Ground-state bootstrap of two coupled Kerr oscillators with two-photon driving

Bosonic modes a and b have, with no cut-off on the number of quanta,
  H = a†²a² − 4a†a + 0.25(a†² + a²) + b†²b² − 4b†b + 0.25(b†² + b²) + 2(a†b + b†a).
Bound its lowest eigenvalue E₀ on both sides.

Bounds, including derived ones, are rounded outwards (lower ones down, upper ones up). Widths and growth factors come from the printed numbers.

Means are taken in a ground state, averaged over (a, b) → (−a, −b), (a, b) → (b, a) and complex conjugation, so they are real. The equations of motion are
  [a, H] = 2a†a² + 0.5a† − 4a + 2b
  [b, H] = 2b†b² + 2a + 0.5b† − 4b
Stationarity, ⟨[O, H]⟩ = 0, gives
  O = a²: 4⟨a†a³⟩ − 6⟨a²⟩ + ⟨a†a⟩ + 4⟨ab⟩ + 0.5 = 0
  O = ab: 2⟨a†a²b⟩ + 2⟨b†ab²⟩ + 2⟨a²⟩ − 8⟨ab⟩ + ⟨b†a⟩ + 2⟨b²⟩ = 0
  O = b²: 4⟨b†b³⟩ + 4⟨ab⟩ − 6⟨b²⟩ + ⟨b†b⟩ + 0.5 = 0
No operator lowers the ground energy, so ⟨O†[H, O]⟩ ≥ 0:
  O = a: −2⟨a†²a²⟩ − 0.5⟨a²⟩ + 4⟨a†a⟩ − 2⟨b†a⟩ ≥ 0
  O = a†: 2⟨a†²a²⟩ + 0.5⟨a²⟩ + 2⟨b†a⟩ − 4 ≥ 0
  O = a†a: −⟨a²⟩ − 2⟨b†a⟩ ≥ 0
  O = a†b: 2⟨a†²b†a²b⟩ − 2⟨a†b†²ab²⟩ − 2⟨a†b†a²⟩ + 0.5⟨b†a²b⟩ − 0.5⟨a†ab²⟩ + 4⟨a†b†ab⟩ + 2⟨b†²ab⟩ − 2⟨b†²b²⟩ − 2⟨b†a⟩ − 0.5⟨b²⟩ ≥ 0

For a short certificate, H equals −26.2 + Σ v†Gv, where the positive pivots of G's Gaussian elimination show that it is a sum of squares:
  v = (b², b†b, b†a, a†b, a†a, 1), G = [0.088, 0, 0, 0, 0, 0.2809; 0, 0.912, 0.225, −0.225, −0.193, −2.6217; 0, 0.225, 0.193, 0, −0.243, 0.733; 0, −0.225, 0, 0.193, 0.243, 0.5993; 0, −0.193, −0.243, 0.243, 1, −2.9485; 0.2809, −2.6217, 0.733, 0.5993, −2.9485, 26.0546], pivots ≈ 0.088, 0.91, 0.14, 0.12, 0.028, 0.23
    v†Gv = a†²a² + b†²b² − 4.704a†a + 1.8003(a†b + b†a) + 0.2809(b†² + b²) − 4.1384b†b + 26.0546
  v = (b, a, b†, a†), G = [0.114, 0.235, −0.0309, 0.0905; 0.235, 0.583, −0.0905, 0.25; −0.0309, −0.0905, 0.0244, −0.0353; 0.0905, 0.25, −0.0353, 0.121], pivots ≈ 0.11, 0.099, 0.0087, 0.0035
    v†Gv = 0.25(a†² + a²) + 0.704a†a + 0.1997(a†b + b†a) − 0.0309(b†² + b²) + 0.1384b†b + 0.1454
So E₀ ≥ −26.2.

By themselves, squares O†O with O above degree 2 add nothing, since their leading terms can't cancel. They count in the rows that impose both ⟨O†O⟩ ≥ 0 and ⟨O†[H, O]⟩ ≥ 0. The table has the least and greatest ⟨H⟩ that the constraints allow, for all O up to a degree, from exactly checked semidefinite duals. The width between them is relative to 2.88, the best upper bound's gain over the best coherent state, whose energy is about −21.125.

constraints | free moments | lower | upper | width | seconds
squares only | 15 | −24.24 | none | — | 0.03
both, degree 2 | 21 | −24.19 | −7.47 | 5.8 | 0.07
both, degree 3 | 44 | −24.060 | −22.84 | 0.42 | 0.3
both, degree 4 | 78 | −24.0114 | −23.83 | 0.063 | 2
both, degree 5 | 125 | −24.00890 | −24.0019 | 0.0024 | 11
both, degree 6 | 187 | −24.00872147 | −24.0027 | 0.0021 | 90

A trial state with 30 oscillator states a mode gives E₀ ≤ −24.00872146. With constraints left out at degree 4, each bound's distance from the opposite end of the best interval, [−24.00872147, −24.00872146], grows by the factor in brackets:

restriction | lower | upper
O above degree 2 only annihilates | −24.103 (×35) | −8.92 (×84)
O above degree 2 has at most one creation operator | −24.048 (×15) | −13.33 (×60)
no O above degree 2 mixes modes | −24.047 (×14) | −17.49 (×36)
⟨O†[H, O]⟩ ≥ 0 only to degree 3, stationarity kept | −24.0139 (×1.9) | −23.74 (×1.5)
⟨O†O⟩ only to degree 3 | −24.036 (×10) | −23.67 (×1.9)

With ⟨H⟩ at most the trial state's energy, the constraints bound other means, beside uncertified values.

mean of | certified at degree 4 | an optimum with squares only
a†a | [3.545, 3.566] | 3.56
a†²a² | [10.31, 10.45] | 10.30
a†² + a² | [−5.228, −5.152] | −5.22
a†b + b†a | [−6.883, −6.843] | −6.87
a†b† + ab | [5.692, 5.779] | 5.77
a†b†ab | [12.05, 12.20] | 12.12

The best coherent state, rounded to a = 1.8i and b = −1.8i, gives E₀ ≤ −21.124. On the Fock states |2, 5⟩, |3, 4⟩, |4, 3⟩, |4, 5⟩, |5, 2⟩,
  H = [−6, 2√15, 0, 0.5√3, 0; 2√15, −10, 8, 0, 0; 0, 8, −10, 0.5√5, 2√15; 0.5√3, 0, 0.5√5, −4, 0; 0, 0, 2√15, 0, −6],
and the vector (0.49, −1, 1, −0.09, −0.49) gives E₀ ≤ −21.8. The ratio ⟨a†²a²⟩/⟨a†a⟩² is in [0.810, 0.832], so the number distribution is narrower than Poisson's. The covariance of a†a and b†b is negative, in [−0.67, −0.36].